Raising a lower bound with batches of operators: 6 electrons in 6 orbitals of formaldehyde beside borane, 1.90 Å apart

Formaldehyde beside borane, stacked in parallel 1.90 Å apart (atoms 1 to 4 are the first one's). Bond lengths in Å: C–O 1.19; B–H8 1.16. We keep 6 electrons in 6 atom-centred combinations of RHF/cc-pVDZ orbitals, and freeze the other 18. They are 1 = sp(B→H8), 2 = s(H8), 3 = p(C), 4 = p(O), 5 = p′(O), 6 = p(B).

Let a_p and b_p remove an up and a down electron from orbital p, and E_pq = a_p†a_q + b_p†b_q. Then H = Σ h_pq E_pq + ½ Σ (pq|rs) (E_pq E_rs − δ_qr E_ps) is defined by these rounded integrals, with h_pq = h_qp and (pq|rs) = (qp|rs) = (rs|pq). Any others are set to zero. That can drop small repulsion integrals, apart from their mean field, which we add to h. With that and the rounding, this H is only a model of the active space. Energies are in millihartree.
h11 = −1781, h22 = −1831, h33 = −1934, h44 = −3027, h55 = −2948, h66 = −1748, h12 = −419, h13 = 8, h14 = −56, h15 = 8, h16 = 158, h23 = 5, h24 = −13, h25 = 10, h26 = 66, h34 = −168, h35 = −1, h36 = 127, h45 = 4, h46 = 107
(11|11) = 634, (11|22) = 465, (11|33) = 247, (11|44) = 266, (11|55) = 251, (11|66) = 511, (22|22) = 841, (22|33) = 203, (22|44) = 262, (22|55) = 248, (22|66) = 355, (33|33) = 653, (33|44) = 382, (33|55) = 377, (33|66) = 283, (44|44) = 838, (44|55) = 718, (44|66) = 289, (55|55) = 760, (55|66) = 272, (66|66) = 528
(12|12) = 13, (14|14) = 2, (16|16) = 61, (26|26) = 4, (34|34) = 6, (35|35) = 2, (36|36) = 3, (45|45) = 39, (46|46) = 5, (56|56) = 2
(11|12) = 12, (11|13) = 3, (11|16) = −9, (11|26) = −4, (11|36) = 2, (11|46) = −3, (22|12) = 19, (22|14) = 3, (22|15) = −2, (22|16) = −17, (22|23) = 8, (22|25) = 2, (22|26) = −8, (22|45) = −4, (22|46) = −8, (22|56) = 3, (33|12) = −4, (33|13) = −5, (33|16) = −25, (33|23) = −2, (33|24) = −2, (33|36) = 8, (33|46) = −9, (44|12) = 4, (44|14) = −9, (44|15) = −2, (44|16) = −44, (44|23) = −2, (44|24) = −4, (44|25) = 4, (44|26) = −6, (44|34) = −5, (44|36) = −4, (44|46) = 5, (55|12) = 3, (55|14) = −8, (55|15) = −2, (55|16) = −37, (55|24) = −3, (55|25) = 5, (55|26) = −5, (55|34) = −2, (55|36) = −3, (55|46) = 3, (66|12) = −6, (66|13) = 4, (66|14) = 5, (66|16) = −18, (66|24) = 2, (66|34) = 2, (66|36) = −3, (66|46) = −5
(12|16) = −2, (13|16) = 2, (14|16) = −2, (14|46) = −2, (16|34) = −2, (16|46) = 8, (34|46) = −2

E₀ is the lowest energy of this finite-basis H for 6 electrons with total spin 0. ⟨H⟩ is linear in the moments γ_pq = ⟨E_pq⟩ and Γ(pq|rs) = ⟨E_pq E_rs⟩ − δ_qr γ_ps, the spin-free one- and two-electron reduced density matrices (RDMs). As H is real, we can take the state to be real, with γ_pq = γ_qp and Γ(pq|rs) = Γ(rs|pq) = Γ(qp|sr). Minimizing ⟨H⟩ over all values of the moments that meet a chosen set of necessary conditions is a semidefinite program, and gives a lower bound (the variational 2-RDM method, or bootstrap).

Our operators are the excitations E_pq, the triplet excitations M_pq = √6 b_p†a_q, the singlet pairs S_pq = b_q a_p + b_p a_q, the triplet pairs T_pq = √6 a_q a_p, the hole pairs S† and T†, and c_p = √2 a_p and c†. The square roots only clear fractions. Averaging a state over all directions of its spin leaves γ and Γ unchanged, so we always do so, for trial states too. Then γ and Γ determine the averages of our operators' products.

The N-representability conditions that we impose are:
- Sum rules, two for the number of electrons and one for the total spin: Σ γ_pp = 6, Σ_r Γ(pq|rr) = 5γ_pq and Σ_r Γ(pr|rq) = −γ_pq.
- Box bounds: 0 ≤ γ_pp ≤ 2, 0 ≤ Γ(pp|qq) ≤ 4, and any other γ is within ±1 and Γ within ±2.
- ⟨A†A⟩ ≥ 0 for each single operator A above.
- The square O†O has ⟨O†O⟩ ≥ 0 for every real combination O of the operators in a chosen basis, so that their moment matrix ⟨A†B⟩ is positive semidefinite. It has a block for each type of operator, and the constant 1 counts as type E. Complete blocks give the P (S, T), Q (S†, T†) and G (E, M) conditions.

This H is small enough to diagonalize, so we do that first. To make a trial state, we take the main kets of the exact lowest state, and optimize and round their amplitudes. This trial state, which we don't normalize, gives an upper bound. In its kets, pq creates the singlet pair a_p†b_q† + a_q†b_p†, and pp creates a_p†b_p†.
ψ = 100|12 44 55⟩ + 97|12 34 55⟩ + 88|11 44 55⟩ + 83|11 34 55⟩ + 81|22 34 55⟩ + 81|22 44 55⟩ − 46|12 46 55⟩ + 42|12 33 55⟩ − 40|22 46 55⟩ − 37|11 46 55⟩ + 36|22 33 55⟩ + 35|11 33 55⟩ − 25|12 36 55⟩ − 22|22 36 55⟩ − 20|11 36 55⟩ − 19|23 44 55⟩ − 17|13 44 55⟩ + 10|24 33 55⟩ + 9|12 55 66⟩ + 9|23 46 55⟩ + 8|13 46 55⟩ + 8|14 33 55⟩ + 8|22 55 66⟩ + 7|11 55 66⟩ + 7|26 44 55⟩ − 5|44 55 66⟩ − 4|11 24 55⟩ + 4|16 44 55⟩ − 4|26 33 55⟩ − 4|34 55 66⟩ − 3|11 23 55⟩ + 3|14 22 55⟩ + 3|15 22 44⟩ − 3|16 33 55⟩ − 2|11 25 44⟩ − 2|11 33 44⟩ − 2|12 33 44⟩ + 2|13 22 55⟩ − 2|13 55 66⟩ + 2|15 22 34⟩ − 2|16 24 55⟩ − 2|22 33 44⟩ − 2|23 55 66⟩ − |11 25 34⟩ + |11 26 55⟩ + |12 36 44⟩ + |22 36 44⟩
Its energy is U ≈ −9738.235, and its correlation energy, counted from the determinant of its most occupied natural orbitals, is 41. The orbitals hold 1.00, 0.98, 0.66, 1.20, 2.00 and 0.16 electrons. By the gap we mean U minus the lower bound, and by a gain or loss a rise or fall of the lower bound. We also solve with complete blocks beforehand, and use that bound and E₀ to judge our progress and decide when to stop.

We start with these operators in the basis:
Complete blocks: S, T
The bound is then −10754.

For a large molecule, one solve for each operator is too slow, so here we add batches of up to 7. A candidate is an operator or small group that would give its block a negative eigenvalue at the minimizer, and its square is that of the lowest eigenvector. In each round we shortlist up to 80 candidates, by cheap estimates that use ψ. Choices are made before rounding, and ties or very near ties are broken arbitrarily. Gains, losses and computed bounds follow from the rounded gaps, so a very small gain or loss shows as zero. Moments, matrix entries, weights and other diagnostics are each rounded from unrounded values, so they can disagree in the last digits, or show as zero when small. Numbers are computed in floating point unless they are called proved. Proved bounds are rounded outwards, and the windows between them come from the printed numbers, as do percentages. By the minimizer we mean the optimal moments, taken near their analytic centre if they aren't unique.

If a square averages to −v at the minimizer, forcing it up to zero should raise the bound by about kv²/2, where k is its stiffness. A new operator often gains more than that, since it allows other squares too. One extra solve gives the stiffness of every square: 1/k = gᵀ(∇²Φ)⁻¹g, where g is the gradient of that average with respect to the independent moments, and Φ = −μ Σ log det is the interior-point solver's barrier, summed over the blocks and scalar inequalities, at the central path's point with μ = gap/200.

Candidates can overlap, if they push the minimizer the same way. With C_ij = g_iᵀ(∇²Φ)⁻¹g_j, the overlap of two is C_ij/√(C_ii C_jj), and a batch's joint estimate is the maximum of w·v − wᵀCw/2 over weights w ≥ 0. We fill batches in several ways: by violation per operator, by estimate per operator, by whatever adds most to the joint estimate per operator, and by estimate within each of the two most promising blocks, if that gives a full batch that is new. To offset the factors √6, we divide the violations in blocks M, T and T† by 3 before comparing them. We then solve again for each batch and keep the best. The gains of single candidates and pairs are shown only for comparison, and the pairs are mostly those with the lowest and highest overlaps.

The dual solution is a certificate: it writes ⟨H⟩ as the bound plus nonnegative terms, such as weighted squares. A term's slack is its value in ψ, so the slacks add up to the gap and show where the bound, or ψ, falls short. In a tight certificate, an operator's square can therefore have a large weight only if the operator nearly annihilates ψ. A certificate's split into squares isn't unique, so squares that we quote in different places can come from different splits.

Round 1. The gap is 1016.
Terms with most slack, taking at most one from each block: the square of S12 + 0.6 S22 + 0.5 S11 + 0.07 S66 + … with weight 88 has 369; the square of T45 − 0.36 T56 − 0.2 T15 + 0.18 T35 + … with weight 50 has 193.
The off-diagonal moments that lower the minimizer's energy most, relative to ψ, are γ16 = −0.33 (−0.02 in ψ; coefficient 316 in ⟨H⟩, counting every term with this moment), γ26 = −0.36 (−0.01 in ψ; coefficient 132 in ⟨H⟩) and γ34 = 0.95 (0.82 in ψ; coefficient −336 in ⟨H⟩).
The candidates in any of the batches:
add | lowest eigenvector of the enlarged matrix | eigenvalue −v | eigenvector's square in ψ | k | kv²/2 | gain
M13, M23 | 0.7 M23 + 0.7 M13 | −3.0 | 0.02 | 87 | 392 | 286
M32, M41 | 0.7 M32 + 0.7 M41 | −2.9 | 0.39 | 70 | 294 | 144
M32, M41, M52 | 0.6 M32 + 0.6 M41 + 0.5 M52 | −5.0 | 0.29 | 6.8 | 85 | 156
S12†, S22† | 0.7 S22† + 0.7 S12† | −2.0 | 0.02 | 470 | 940 | 396
S33†, S34† | 0.7 S34† + 0.7 S33† | −1.8 | 0.19 | 120 | 194 | 171
T16†, T26†, T46† | 0.7 T26† + 0.7 T16† + 0.3 T46† | −2.4 | 0.08 | 100 | 288 | 216
T35†, T45† | 0.7 T45† + 0.7 T35† | −2.1 | <0.01 | 99 | 218 | 169
Some pairs of them:
one | other | overlap | gain from both
M13, M23 | S12†, S22† | 0.33 | 430
M32, M41 | S33†, S34† | 0.49 | 200
S12†, S22† | T35†, T45† | −0.01 | 528
T16†, T26†, T46† | T35†, T45† | 0.41 | 280
The batches:
filled by | candidates | sum of estimates | joint estimate | gain
most violated | S12†, S22†; S33†, S34†; M32, M41, M52 | 1219 | 1103 | 462
highest estimates | S12†, S22†; M13, M23; M32, M41 | 1626 | 1103 | 466
best joint estimate | S12†, S22†; T35†, T45†; T16†, T26†, T46† | 1446 | 1282 | 612
We keep S12†, S22†, T16†, T26†, T35†, T45† and T46†. The operator S12† + S22† puts an electron into the bonding combination of sp(B→H8) and s(H8), φ1 + φ2 (where φ_p is orbital p), which already holds 1.97 electrons. So its square averages to only 0.041 in ψ, against 1.2 for S12† alone. The new certificate has S12† in the square of S12† + 0.73 S22†, with weight 128, and its cross terms with S12† supply −376 of the coefficient −838 of γ12 in ⟨H⟩.

Round 2. The gap is 404.
Slack in each block or other part of the certificate, leaving out any that rounds to zero: single operators 68, S 208, S† 22, T 94, T† 12.
Terms with most slack: the square of S11 − 0.2 S12 + 0.13 S22 + 0.11 S66 + … with weight 123 has 83; the square of T45 − 0.61 T35 − 0.31 T56 − 0.18 T16 + … with weight 58 has 61.
Off the diagonal, the energy is lowered most by Γ(16|44) = 0.92 (0.00 in ψ; coefficient −88 in ⟨H⟩), γ36 = −0.61 (−0.31 in ψ; coefficient 254 in ⟨H⟩), γ46 = −0.64 (−0.41 in ψ; coefficient 214 in ⟨H⟩) and γ14 = 0.32 (0.09 in ψ; coefficient −112 in ⟨H⟩).
The candidates in any of the batches:
add | eigenvector | −v | in ψ | k | kv²/2 | gain
M13, M23 | 0.7 M23 + 0.7 M13 | −1.1 | 0.03 | 63 | 38 | 26
S11† | 0.7 S11† + 0.6 S12† + 0.2 S22† | −1.2 | 0.05 | 130 | 94 | 97
S23† | 0.8 S12† + 0.6 S22† + 0.3 S23† | −0.18 | 0.21 | 97 | 2 | 4
S24† | 0.6 S12† + 0.6 S24† + 0.5 S22† | −0.55 | 0.13 | 36 | 5 | 12
S34†, S44† | 0.6 S44† + 0.5 S34† + 0.4 S12† + 0.3 S22† | −1.4 | 0.11 | 10 | 10 | 26
S34†, S44†, S55† | 0.6 S55† + 0.6 S44† + 0.5 S34† + … | −2.0 | 0.08 | 43 | 86 | 47
S36† | 0.7 S12† + 0.5 S22† − 0.4 S36† | −0.33 | 0.33 | 33 | 2 | 1
S55† | 0.7 S55† − 0.6 S12† − 0.4 S22† | −1.2 | 0.05 | 7.1 | 5 | 2
T13† | 0.7 T45† − 0.6 T13† + 0.4 T16† − 0.1 T46† + … | −0.64 | 0.82 | 28 | 6 | 6
T34† | 0.8 T34† + 0.5 T46† − 0.3 T45† + 0.2 T35† + … | −1.3 | 0.02 | 20 | 17 | 40
T36† | 0.7 T36† + 0.7 T46† − 0.2 T45† + 0.2 T16† + … | −1.6 | 0.32 | 40 | 51 | 45
Some pairs of them:
one | other | overlap | gain from both
S11† | S36† | −0.16 | 104
S23† | S36† | 0.21 | 4
S34†, S44† | S36† | 0.54 | 32
S34†, S44† | S55† | 0.72 | 47
The batches:
filled by | candidates | sum of estimates | joint estimate | gain
most violated | S11†; S55†; S34†, S44†; S24†; T36†; T34† | 182 | 184 | 232
highest estimates | S11†; T36†; S34†, S44†, S55†; M13, M23 | 269 | 275 | 193
best joint estimate | S11†; T36†; S34†, S44†, S55†; S36†; T13† | 239 | 286 | 202
block S† only | S11†; S34†, S44†, S55†; S24†; S36†; S23† | 189 | 206 | 162
We keep S11†, S24†, S34†, S44†, S55†, T34† and T36†. To see why S44† and S34† go together, note that S44†|12 33 55⟩ = −S34†|12 34 55⟩. These kets have amplitudes 42 and 97 in ψ, so they cancel in S44† + 0.43 S34†. Its square averages to 0.068 in ψ, against 0.34 for S44† alone. The new certificate has S34† in the square of S44† + 0.26 S34† − 0.18 S24† + 0.17 S11† + …, with weight 55, and its cross terms with S34† supply −57 of the coefficient −336 of γ34 in ⟨H⟩.

Round 3. The gap is 172.1.
Slack by part: single operators 15, S 64, S† 18, T 58, T† 17.
Terms with most slack: the square of T45 − 0.52 T35 + 0.4 T36 − 0.38 T56 + … with weight 25 has 34; the square of S33 + 0.84 S16 + 0.41 S46 + 0.41 S44 + … with weight 37 has 23.
Off the diagonal, the energy is lowered most by Γ(16|44) = 0.83 (0.00 in ψ; coefficient −88 in ⟨H⟩), γ36 = −0.53 (−0.31 in ψ; coefficient 254 in ⟨H⟩) and γ14 = 0.26 (0.09 in ψ; coefficient −112 in ⟨H⟩).
The candidates in any of the batches:
add | eigenvector | −v | in ψ | k | kv²/2 | gain
E22, E33 | 0.7 E33 − 0.7 E22 | −0.58 | 0.41 | 110 | 19 | 12.6
S23† | 0.5 S12† + 0.5 S23† + 0.4 S22† + 0.3 S11† + … | −0.59 | 0.10 | 15 | 2.6 | 3.7
S25† | 0.6 S25† + 0.5 S55† − 0.4 S22† − 0.4 S24† + … | −0.70 | 0.051 | 14 | 3.4 | 4.8
S26† | 0.6 S24† + 0.5 S22† − 0.5 S26† + 0.3 S12† + … | −0.27 | 0.24 | 94 | 3.4 | 5.1
S33† | 0.8 S33† + 0.5 S34† − 0.2 S24† + 0.2 S12† + … | −0.76 | 0.37 | 63 | 18 | 14.7
S35† | 0.7 S35† + 0.4 S12† + 0.3 S44† + 0.3 S22† + … | −1.0 | 0.02 | 3.3 | 1.7 | 1.4
S36† | 0.6 S12† − 0.5 S36† + 0.4 S22† + 0.4 S11† + … | −0.61 | 0.31 | 22 | 4.1 | 4.6
S45† | 0.7 S45† + 0.5 S12† + 0.3 S11† + 0.3 S22† + … | −1.0 | 0.07 | 4.7 | 2.4 | 1.9
S56† | 0.6 S56† − 0.4 S12† − 0.4 S44† − 0.3 S22† + … | −0.82 | 0.029 | 2.7 | 0.9 | 1.3
S66† | 0.7 S12† + 0.5 S22† + 0.3 S11† + 0.2 S66† + … | −0.081 | 0.11 | 590 | 1.9 | 3.9
T12† | 0.6 T16† + 0.6 T26† − 0.5 T12† + 0.1 T46† + … | −0.21 | 0.053 | 77 | 1.7 | 4.2
T13† | 0.6 T16† − 0.6 T13† + 0.3 T26† − 0.3 T35† + … | −0.35 | 0.69 | 47 | 2.9 | 6.0
T14†, T24† | 0.6 T24† + 0.5 T14† − 0.5 T35† + 0.3 T34† + … | −2.0 | 0.05 | 19 | 38 | 23.4
T15† | 0.6 T34† − 0.6 T15† + 0.4 T35† + 0.3 T46† + … | −1.1 | 0.04 | 3.8 | 2.3 | 3.5
T25† | 0.7 T34† − 0.6 T25† + 0.3 T46† + 0.1 T35† + … | −1.0 | 0.02 | 2.9 | 1.5 | 1.8
T56† | 0.6 T16† + 0.6 T26† − 0.5 T56† − 0.2 T35† + … | −0.59 | 0.050 | 21 | 3.7 | 4.8
Some pairs of them:
one | other | overlap | gain from both
S26† | S33† | −0.17 | 20.9
S35† | S56† | 0.86 | 1.9
S35† | T12† | 0.01 | 5.8
T15† | T25† | 0.79 | 4.8
The batches:
filled by | candidates | sum of estimates | joint estimate | gain
most violated | S35†; S45†; S56†; S33†; S25†; S36†; S23† | 33.1 | 28 | 39.9
highest estimates | T14†, T24†; S33†; E22, E33; S36†; T56† | 82.8 | 74 | 61.8
best joint estimate | T14†, T24†; S33†; E22, E33; S26†; S25† | 81.8 | 84 | 50.3
block T† only | T14†, T24†; T56†; T13†; T15†; T12†; T25† | 50.1 | 39 | 47.8
block S† only | S33†; S36†; S25†; S26†; S23†; S45†; S66† | 35.8 | 34 | 46.4
We keep E22, E33, S33†, S36†, T14†, T24† and T56†. The new certificate has E22 in the square of E33 − 0.85 E22, with weight 12.

Round 4. The gap is 110.3.
Slack by part: E 8, S 48, S† 16, T 23, T† 15.
Terms with most slack: the square of S16 + 0.47 S26 + 0.37 S46 + 0.33 S33 + … with weight 64 has 16; the square of T35 − 0.87 T45 + 0.3 T15 − 0.2 T36 + … with weight 31 has 14.
Off the diagonal, the energy is lowered most by γ36 = −0.47 (−0.31 in ψ; coefficient 254 in ⟨H⟩), Γ(16|44) = 0.30 (0.00 in ψ; coefficient −88 in ⟨H⟩), γ26 = −0.11 (−0.01 in ψ; coefficient 132 in ⟨H⟩) and γ14 = 0.20 (0.09 in ψ; coefficient −112 in ⟨H⟩).
The candidates in any of the batches:
add | eigenvector | −v | in ψ | k | kv²/2 | gain
E11, E55 | 0.6 E11 + 0.5 E22 − 0.5 E55 − 0.3 E33 | −0.26 | 0.069 | 180 | 6.1 | 14.5
E16, E26 | 0.6 E33 + 0.6 E26 + 0.5 E16 − 0.3 E22 | −0.40 | 0.14 | 110 | 8.8 | 6.4
E21 | 0.8 E22 − 0.5 E33 − 0.3 E21 | −0.11 | 0.15 | 460 | 2.8 | 2.7
E23 | 0.6 E33 − 0.6 E22 − 0.6 E23 | −0.18 | 0.30 | 200 | 3.2 | 3.2
E62 | 0.7 E33 − 0.6 E22 + 0.4 E62 | −0.14 | 0.43 | 220 | 2.2 | 2.7
S13† | 0.6 S13† + 0.5 S12† + 0.5 S22† − 0.4 S33† + … | −0.47 | 0.23 | 33 | 3.6 | 4.2
S14† | 0.6 S14† + 0.5 S12† + 0.4 S11† + 0.3 S24† + … | −0.81 | 0.079 | 8.5 | 2.8 | 3.5
S15† | 0.7 S15† + 0.5 S55† − 0.4 S12† − 0.2 S22† + … | −1.3 | 0.01 | 3.4 | 2.9 | 2.9
S23† | 0.6 S23† + 0.4 S24† + 0.4 S12† + 0.3 S11† + … | −0.53 | 0.10 | 23 | 3.2 | 5.4
S25† | 0.6 S25† + 0.6 S55† − 0.3 S22† − 0.3 S12† + … | −1.2 | 0.01 | 7.6 | 5.5 | 4.8
S26† | 0.6 S24† + 0.5 S22† − 0.5 S26† + 0.3 S12† + … | −0.23 | 0.20 | 95 | 2.5 | 4.7
S35† | 0.7 S35† − 0.3 S33† − 0.3 S34† + 0.3 S12† + … | −0.54 | 0.061 | 3.1 | 0.5 | 0.5
S45† | 0.7 S45† + 0.6 S55† − 0.2 S34† − 0.1 S44† + … | −1.0 | <0.01 | 2.2 | 1.1 | 0.5
S46† | 0.5 S33† + 0.4 S46† − 0.4 S44† + 0.3 S12† + … | −0.23 | 0.079 | 70 | 1.9 | 5.3
S56† | 0.6 S56† − 0.5 S55† − 0.4 S12† − 0.3 S22† + … | −0.50 | 0.026 | 1.8 | 0.2 | 0.2
S66† | 0.5 S33† − 0.5 S36† + 0.4 S22† + 0.2 S66† + … | −0.069 | 0.094 | 580 | 1.4 | 2.8
T12† | 0.8 T12† − 0.4 T24† − 0.4 T16† + 0.2 T34† + … | −0.26 | 0.079 | 100 | 3.4 | 5.1
T23† | 0.5 T14† − 0.4 T23† + 0.4 T45† − 0.4 T16† + … | −0.22 | 0.15 | 30 | 0.7 | 2.2
Some pairs of them:
one | other | overlap | gain from both
E11, E55 | E21 | −0.45 | 18.4
E16, E26 | E62 | 0.81 | 6.9
E62 | S45† | −0.04 | 3.3
S35† | S56† | 0.91 | 0.7
The batches:
filled by | candidates | sum of estimates | joint estimate | gain
most violated | S15†; S25†; S45†; S14†; S35†; S23†; S56† | 16.2 | 10 | 22.5
highest estimates | S25†; E16, E26; S13†; T12†; S23†; E23 | 27.7 | 22 | 24.1
best joint estimate | S25†; E16, E26; T12†; T23†; E21; S66† | 22.6 | 27 | 24.7
block E only | E16, E26; E23; E11, E55; E21; E62 | 23.1 | 20 | 26.5
block S† only | S25†; S13†; S23†; S15†; S14†; S26†; S46† | 22.4 | 12 | 26.3
We keep E11, E16, E21, E23, E26, E55 and E62. Note that E11|12 34 55⟩ = 0.5 E55|12 34 55⟩. So this ket of ψ is annihilated by E11 − 0.5 E55. Its square averages to 0.42 in ψ, against 1.4 for E11 alone. The new certificate has E55 in the square of E11 − 0.92 E55 + 0.85 E22 + 0.017 E26 + 0.008 E62 + …, with weight 46, and its cross terms with E55 supply −2.2 of the coefficient −10 of Γ(26|55) in ⟨H⟩.

Round 5. The gap is 83.8.
The candidates in any of the batches:
add | eigenvector | −v | in ψ | k | kv²/2 | gain
1 | 0.5 E16 + 0.5 E26 + 0.2 E33 − 0.6 + … | −0.065 | 0.019 | 2500 | 5.3 | 5.6
E12 | 0.6 E22 − 0.5 E11 + 0.4 E12 − 0.3 E33 + … | −0.073 | 0.063 | 1600 | 4.3 | 4.8
E36 | 0.5 E11 − 0.5 E55 − 0.5 E36 − 0.4 E33 + … | −0.11 | 0.028 | 660 | 4.0 | 7.0
E41 | 0.6 E41 − 0.5 E55 + 0.5 E11 − 0.2 E26 + … | −0.19 | 0.12 | 87 | 1.6 | 3.4
E44 | 0.6 E44 − 0.5 E26 − 0.5 E16 − 0.4 E11 + … | −0.35 | 0.14 | 100 | 6.1 | 11.6
E46 | 0.6 E46 + 0.5 E26 + 0.5 E16 + 0.3 E55 + … | −0.31 | 0.046 | 210 | 10 | 13.9
E51 | 0.7 E51 + 0.4 E55 − 0.4 E11 − 0.3 E22 + … | −0.76 | 0.030 | 13 | 3.8 | 2.5
E52 | 0.6 E52 + 0.5 E55 − 0.5 E11 − 0.2 E22 + … | −0.76 | 0.026 | 17 | 4.9 | 3.1
E54 | 0.6 E54 − 0.5 E22 + 0.4 E55 − 0.3 E11 + … | −0.44 | 0.065 | 17 | 1.6 | 2.2
E66 | 0.6 E11 − 0.5 E55 + 0.5 E66 + 0.3 E21 + … | −0.12 | 0.076 | 940 | 6.8 | 8.7
S15† | 0.7 S15† − 0.4 S12† + 0.4 S55† − 0.3 S11† + … | −1.5 | 0.02 | 5.1 | 5.7 | 3.7
S23† | 0.6 S23† + 0.5 S44† + 0.4 S34† + 0.4 S24† + … | −0.38 | 0.13 | 21 | 1.5 | 3.3
S25† | 0.7 S25† + 0.5 S55† − 0.4 S12† − 0.3 S22† + … | −1.4 | 0.02 | 10 | 10 | 5.6
S26† | 0.5 S24† − 0.4 S11† − 0.4 S26† + 0.4 S44† + … | −0.16 | 0.19 | 150 | 1.9 | 3.6
S35† | 0.7 S35† + 0.4 S24† + 0.4 S44† − 0.3 S11† + … | −0.45 | 0.068 | 2.7 | 0.3 | 0.6
S45† | 0.7 S45† − 0.4 S12† + 0.4 S55† − 0.3 S11† + … | −1.1 | 0.01 | 2.1 | 1.3 | 1.2
S46† | 0.6 S44† − 0.5 S33† − 0.4 S46† + 0.3 S22† + … | −0.19 | 0.061 | 88 | 1.6 | 5.2
S66† | 0.5 S33† − 0.4 S36† + 0.4 S22† + 0.2 S66† + … | −0.067 | 0.080 | 700 | 1.6 | 2.7
T23† | 0.5 T23† + 0.4 T36† + 0.4 T46† − 0.3 T34† + … | −0.19 | 0.13 | 52 | 0.9 | 1.6
Some pairs of them:
one | other | overlap | gain from both
1 | E44 | 0.90 | 22.8
E36 | T23† | −0.18 | 9.4
E52 | S15† | 0.87 | 5.0
E54 | T23† | 0.01 | 3.7
The batches:
filled by | candidates | sum of estimates | joint estimate | gain
most violated | S15†; S25†; S45†; E51; E52; S35†; E54 | 27.6 | 10 | 13.5
highest estimates | E46; S25†; E66; E44; S15†; 1; E52 | 48.8 | 35 | 39.9
best joint estimate | E46; S25†; E66; 1; E12; E41; T23† | 38.9 | 43 | 47.4
block E only | E46; E66; E44; 1; E52; E12; E36 | 41.4 | 34 | 40.3
block S† only | S25†; S15†; S26†; S66†; S46†; S23†; S45† | 23.6 | 14 | 22.9
We keep the constant, E12, E41, E46, E66, S25† and T23†. The operator E12 − E11 takes an electron from the antibonding combination of s(H8) and sp(B→H8), φ2 − φ1, which holds only 0.015 electrons. So its square averages to only 0.042 in ψ, against 1.6 for E12 alone. The new certificate has E12 in the square of E22 + 0.68 E12 − 0.64 E11 − 0.21 + …, with weight 124, and its cross terms with E12 supply −142 of the coefficient −838 of γ12 in ⟨H⟩.

Round 6. The gap is 36.4.
Slack by part: E 8.7, S 9.6, S† 6.8, T 6.0, T† 5.3.
Off the diagonal, the energy is lowered most by γ36 = −0.36 (−0.31 in ψ; coefficient 254 in ⟨H⟩), γ46 = −0.443 (−0.411 in ψ; coefficient 214 in ⟨H⟩), Γ(16|44) = 0.07 (0.00 in ψ; coefficient −88 in ⟨H⟩) and γ14 = 0.14 (0.09 in ψ; coefficient −112 in ⟨H⟩).
The candidates in any of the batches:
add | eigenvector | −v | in ψ | k | kv²/2 | gain
E13 | 0.7 E23 + 0.7 E13 − 0.2 E33 + 0.1 E22 + … | −0.10 | 0.013 | 730 | 3.7 | 4.6
E31 | 0.5 E41 + 0.5 E31 − 0.4 E16 − 0.3 E11 + … | −0.069 | 0.029 | 420 | 1.0 | 1.1
E32 | 0.5 E41 + 0.5 E32 − 0.4 E16 − 0.3 E26 + … | −0.067 | 0.034 | 520 | 1.2 | 1.2
E34 | 0.4 E33 + 0.4 E55 + 0.4 E26 − 0.3 E34 + … | −0.036 | 0.026 | 2000 | 1.3 | 2.7
E51 | 0.7 E51 + 0.4 E23 − 0.4 E16 − 0.3 E41 + … | −0.43 | 0.067 | 5.1 | 0.5 | 1.4
E52 | 0.7 E52 − 0.5 E16 + 0.4 E23 − 0.2 E26 + … | −0.32 | 0.028 | 5.8 | 0.3 | 0.9
E53 | 0.7 E53 − 0.3 E22 + 0.3 E16 + 0.3 E11 + … | −0.32 | 0.006 | 22 | 1.1 | 1.9
E54 | 0.7 E54 − 0.4 E22 + 0.3 E11 − 0.3 E12 + … | −0.39 | 0.032 | 11 | 0.8 | 2.3
E56 | 0.7 E56 + 0.4 E22 + 0.3 E12 − 0.3 E26 + … | −0.19 | 0.011 | 120 | 2.2 | 2.7
E63 | 0.5 E55 − 0.4 E66 − 0.4 E22 − 0.3 E63 + … | −0.030 | 0.010 | 2100 | 0.9 | 1.8
E64 | 0.5 E55 − 0.5 E66 − 0.4 E11 − 0.2 E64 + … | −0.023 | 0.015 | 4200 | 1.1 | 5.5
M43, M44 | 0.9 M43 − 0.3 M44 | −0.14 | 0.034 | 250 | 2.5 | 3.1
S14† | 0.6 S14† − 0.6 S25† + 0.5 S24† − 0.09 S34† + … | −0.30 | 0.015 | 24 | 1.1 | 3.4
S23† | 0.6 S25† − 0.6 S24† − 0.5 S23† − 0.1 S11† + … | −0.21 | 0.067 | 30 | 0.7 | 0.9
S35† | 0.7 S35† + 0.4 S12† + 0.3 S11† + 0.3 S22† + … | −1.2 | 0.01 | 0.55 | 0.4 | 0.4
S45† | 0.7 S45† + 0.4 S12† + 0.3 S22† + 0.3 S11† + … | −1.6 | 0.01 | 0.31 | 0.4 | 0.9
S46† | 0.7 S44† + 0.3 S55† − 0.3 S33† − 0.3 S46† + … | −0.067 | 0.018 | 95 | 0.2 | 3.0
S56† | 0.7 S56† − 0.5 S12† − 0.3 S11† − 0.3 S22† + … | −0.65 | 0.010 | 1.5 | 0.3 | 0.3
S66† | 0.7 S44† − 0.4 S12† + 0.4 S36† − 0.1 S66† + … | −0.051 | 0.013 | 2000 | 2.6 | 3.3
T15† | 0.7 T15† + 0.5 T14† + 0.4 T24† − 0.2 T16† + … | −0.36 | 0.038 | 23 | 1.5 | 1.3
T25† | 0.7 T25† − 0.5 T24† + 0.3 T26† − 0.3 T23† + … | −0.52 | 0.024 | 26 | 3.5 | 1.7
Some pairs of them:
one | other | overlap | gain from both
E34 | E52 | −0.01 | 3.6
E51 | E52 | 0.96 | 3.2
E64 | M43, M44 | −0.23 | 10.6
S35† | S45† | 0.94 | 1.3
The batches:
filled by | candidates | sum of estimates | joint estimate | gain
most violated | S45†; S35†; S56†; E51; E54; E53; E52 | 3.8 | 1.4 | 5.7
highest estimates | E13; T25†; S66†; E56; T15†; E34; E32 | 16.0 | 11 | 13.5
best joint estimate | E13; S66†; T25†; E63; M43, M44; S14† | 14.3 | 14 | 15.6
block E only | E13; E56; E34; E32; E53; E64; E31 | 11.6 | 8.2 | 14.3
block S† only | S66†; S14†; S23†; S35†; S45†; S56†; S46† | 5.7 | 4.4 | 14.5
We keep E13, E63, M43, M44, S14†, S66† and T25†. The operator E63 + 2.1 E66 takes an electron from the combination of orbitals φ3 + 2.1φ6, which holds only 0.007 electrons. So its square averages to only 0.041 in ψ, against 0.69 for E63 alone. The new certificate has E63 in the square of E11 + 0.85 E22 + 0.67 E66 + 0.16 E63 − 1.8 + …, with weight 101.

Round 7. The gap is 20.79.
Off the diagonal, the energy is lowered most by γ36 = −0.347 (−0.314 in ψ; coefficient 254 in ⟨H⟩), γ46 = −0.438 (−0.411 in ψ; coefficient 214 in ⟨H⟩), γ14 = 0.14 (0.09 in ψ; coefficient −112 in ⟨H⟩) and Γ(16|44) = 0.05 (0.00 in ψ; coefficient −88 in ⟨H⟩).
The candidates in any of the batches:
add | eigenvector | −v | in ψ | k | kv²/2 | gain
E31 | 0.6 E41 + 0.5 E31 − 0.3 E16 − 0.3 E26 + … | −0.058 | 0.029 | 550 | 0.93 | 0.85
E32 | 0.6 E41 − 0.4 E16 + 0.4 E32 − 0.4 E26 + … | −0.034 | 0.028 | 560 | 0.32 | 0.49
E34 | 0.5 E33 + 0.4 E26 + 0.4 E16 − 0.3 E34 + … | −0.025 | 0.026 | 1200 | 0.38 | 0.97
E36 | 0.5 E36 + 0.4 E55 − 0.4 E22 − 0.3 E11 + … | −0.033 | 0.0087 | 1600 | 0.87 | 1.63
E43 | 0.5 E13 + 0.5 E23 + 0.5 E43 + 0.3 E46 + … | −0.060 | 0.012 | 130 | 0.23 | 0.88
E51 | 0.7 E51 + 0.4 E23 + 0.4 E13 − 0.2 E26 + … | −0.50 | 0.007 | 2.7 | 0.34 | 0.81
E52 | 0.7 E52 + 0.4 E13 + 0.4 E23 − 0.3 E16 + … | −0.54 | 0.013 | 3.0 | 0.44 | 1.17
E54 | 0.7 E54 − 0.5 E55 − 0.2 E46 + 0.2 E33 + … | −0.35 | 0.026 | 1.5 | 0.09 | 0.37
E64 | 0.5 E55 − 0.4 E22 − 0.3 E64 + 0.3 E13 + … | −0.026 | 0.022 | 2100 | 0.71 | 4.84
M31 | 0.9 M43 − 0.4 M44 − 0.08 M31 | −0.013 | 0.016 | 4100 | 0.35 | 0.38
M32 | 0.9 M43 − 0.4 M44 − 0.08 M32 | −0.012 | 0.016 | 4200 | 0.30 | 0.33
M41 | 0.9 M43 − 0.4 M44 + 0.2 M41 | −0.050 | 0.017 | 1200 | 1.5 | 1.67
M42 | 0.9 M43 − 0.4 M44 + 0.2 M42 | −0.039 | 0.013 | 1500 | 1.1 | 1.23
M61 | 0.9 M43 − 0.4 M44 + 0.09 M61 | −0.023 | 0.026 | 2600 | 0.69 | 0.69
M62 | 0.9 M43 − 0.4 M44 + 0.09 M62 | −0.020 | 0.025 | 2600 | 0.52 | 0.57
M63 | 0.9 M43 − 0.3 M44 − 0.1 M63 | −0.017 | 0.024 | 2300 | 0.33 | 0.41
S15† | 0.7 S15† − 0.5 S55† − 0.4 S12† − 0.3 S11† + … | −0.27 | 0.001 | 13 | 0.47 | 0.68
S35† | 0.7 S35† + 0.4 S12† + 0.3 S11† + 0.3 S22† + … | −1.2 | 0.01 | 0.48 | 0.35 | 0.28
S45† | 0.7 S45† + 0.4 S12† − 0.3 S55† + 0.3 S22† + … | −1.6 | 0.01 | 0.29 | 0.37 | 0.99
S56† | 0.7 S56† − 0.5 S12† − 0.3 S22† − 0.3 S11† + … | −0.65 | 0.004 | 1.3 | 0.27 | 0.28
T13† | 0.6 T23† + 0.5 T13† + 0.5 T35† + 0.3 T46† + … | −0.065 | 0.032 | 110 | 0.23 | 0.46
Some pairs of them:
one | other | overlap | gain from both
E32 | E36 | 0.10 | 2.45
E32 | T13† | −0.23 | 1.12
E51 | E52 | 0.98 | 1.82
M31 | M32 | 0.96 | 0.39
The batches:
filled by | candidates | sum of estimates | joint estimate | gain
most violated | S45†; S35†; S56†; E52; E51; E54; S15† | 2.33 | 1.0 | 3.32
highest estimates | M41; M42; E31; E36; E64; M61; M62 | 6.32 | 3.5 | 8.03
best joint estimate | M41; E36; E43; E31; T13†; S15†; E52 | 4.67 | 4.7 | 7.92
block E only | E31; E36; E64; E52; E34; E51; E32 | 3.99 | 2.2 | 8.21
block M only | M41; M42; M61; M62; M31; M63; M32 | 4.79 | 1.7 | 2.33
We keep E31, E32, E34, E36, E51, E52 and E64. The operator E34 + 2.9 E36 takes an electron from the antibonding combination of p(O) and p(B), φ4 + 2.9φ6, which holds only 0.014 electrons. So its square averages to only 0.16 in ψ, against 1.7 for E34 alone.

Round 8. The gap is 12.58.
Slack by part: E 4.3, M 0.8, S 3.0, S† 2.6, T 1.2, T† 0.7.
Terms with most slack: the square of E11 + 0.8 E66 + 0.75 E22 − 2.4 + … with weight 243 has 1.9; the square of S34† + 0.83 S44† + 0.63 S33† − 0.18 S36† + … with weight 40 has 1.2; the square of S34 − 0.92 S26 − 0.81 S66 − 0.78 S44 + … with weight 15 has 0.9.
The candidates in any of the batches:
add | eigenvector | −v | in ψ | k | kv²/2 | gain
E15 | 0.5 E23 + 0.5 E13 − 0.4 E11 + 0.08 E15 + … | −0.0054 | 0.011 | 2800 | 0.04 | 0.20
E25 | 0.6 E13 + 0.6 E23 − 0.3 E22 − 0.1 E25 + … | −0.020 | 0.025 | 780 | 0.16 | 0.52
E42 | 0.7 E42 − 0.4 E51 − 0.4 E41 − 0.3 E52 + … | −0.043 | 0.0054 | 250 | 0.23 | 1.04
E43 | 0.5 E43 + 0.4 E23 + 0.4 E13 − 0.3 E55 + … | −0.030 | 0.010 | 480 | 0.22 | 4.50
E45 | 0.5 E11 + 0.4 E21 − 0.3 E12 + 0.2 E45 + … | −0.031 | 0.034 | 230 | 0.11 | 0.56
E53 | 0.7 E53 + 0.4 E55 + 0.3 E41 + 0.3 E46 + … | −0.14 | 0.013 | 2.4 | 0.02 | 0.18
E54 | 0.7 E54 + 0.4 E41 + 0.3 E11 + 0.2 E31 + … | −0.13 | 0.015 | 6.3 | 0.05 | 0.26
E56 | 0.7 E56 − 0.4 E41 − 0.3 E55 − 0.3 E46 + … | −0.092 | 0.015 | 8.6 | 0.04 | 0.30
M31 | 0.9 M43 − 0.4 M44 − 0.09 M31 | −0.015 | 0.015 | 7300 | 0.82 | 0.69
M32 | 0.9 M43 − 0.4 M44 − 0.08 M32 | −0.014 | 0.015 | 8000 | 0.78 | 0.63
M41 | 0.9 M43 − 0.4 M44 + 0.2 M41 | −0.040 | 0.012 | 2500 | 2.0 | 2.18
M42 | 0.9 M43 − 0.4 M44 + 0.2 M42 | −0.036 | 0.010 | 3000 | 1.9 | 1.89
M61 | 0.9 M43 − 0.4 M44 + 0.08 M61 | −0.018 | 0.021 | 6200 | 1.0 | 0.79
M62 | 0.9 M43 − 0.4 M44 + 0.08 M62 | −0.017 | 0.021 | 6200 | 0.90 | 0.76
M63 | 0.9 M43 − 0.4 M44 − 0.09 M63 | −0.014 | 0.020 | 5200 | 0.51 | 0.51
S15† | 0.7 S15† + 0.5 S44† + 0.4 S34† + 0.2 S24† + … | −0.25 | 0.007 | 1.3 | 0.04 | 0.49
S35† | 0.7 S35† + 0.6 S55† − 0.3 S34† − 0.2 S33† + … | −0.21 | 0.002 | 0.23 | 0.01 | 0.04
S45† | 0.7 S45† + 0.5 S44† − 0.3 S55† + 0.2 S36† + … | −0.17 | 0.003 | 0.22 | <0.01 | 0.25
S56† | 0.7 S56† − 0.5 S55† + 0.4 S34† + 0.3 S33† + … | −0.14 | 0.004 | 0.70 | 0.01 | 0.03
T12† | 0.7 T12† + 0.5 T25† + 0.3 T14† + 0.2 T35† + … | −0.058 | 0.023 | 190 | 0.32 | 0.54
Some pairs of them:
one | other | overlap | gain from both
E25 | S15† | 0.07 | 0.77
E53 | S35† | 0.94 | 0.22
M31 | M32 | 0.95 | 0.69
S35† | S45† | −0.93 | 0.53
The batches:
filled by | candidates | sum of estimates | joint estimate | gain
most violated | S15†; S35†; S45†; E53; S56†; E54; E56 | 0.17 | 0.15 | 1.88
highest estimates | M41; M42; M61; M62; M31; M32; M63 | 7.91 | 2.4 | 2.94
best joint estimate | M41; M42; T12†; E42; E15; E43; M61 | 5.71 | 3.3 | 6.30
block E only | E42; E43; E25; E45; E54; E15; E56 | 0.85 | 0.76 | 6.24
We keep E15, E42, E43, M41, M42, M61 and T12†.

With 56 operators added, the bound is −9744.52 and the gap is 6.28. We stop here to keep the program small.

Gains from completing one block: E → 2.21; M → 3.78; S† → 1.79; T† → 0.29.
Completing every block, which gives all of P, Q and G, would leave a gap of 1.868. Adding the T1 and T2 conditions as well, ⟨O†O + OO†⟩ ≥ 0 for every cubic O, would leave 0.525.

The sum-of-squares certificate for the conditions that we chose, rounded to rational numbers and verified in exact arithmetic, proves E₀ ≥ −9744.52. These are some of its main squares:
weight | operator | slack
436 | E22 + 0.68 E66 + 0.47 E11 − 2.49 + … | 0.5
311 | E11 + 0.62 E66 + 0.43 E21 − 1.81 + … | 0.4
122 | E33 − 0.43 E63 + 0.4 E43 − 1.4 + … | 0.4
81 | S12 − 0.73 S22 − 0.5 S11 − 0.08 S26 + … | 0.1
60 | S12† + 0.74 S22† + 0.46 S11† + 0.1 S25† + … | 0.2
29 | S34 − 0.8 S44 + 0.67 S36 + 0.21 S14 + … | 0.1
The sum E11 + E22 counts the electrons in sp(B→H8) and s(H8) together, and that number fluctuates much less than its parts: its variance is 0.021 in ψ, against 0.42 for E22 alone.

With the trial state, we have proved −9744.52 ≤ E₀ ≤ −9738.23, a window of 6.29, or 15% of ψ's correlation energy. Our earlier diagonalization gave E₀ ≈ −9738.75, so the lower bound is off by 5.77 and the upper by 0.52.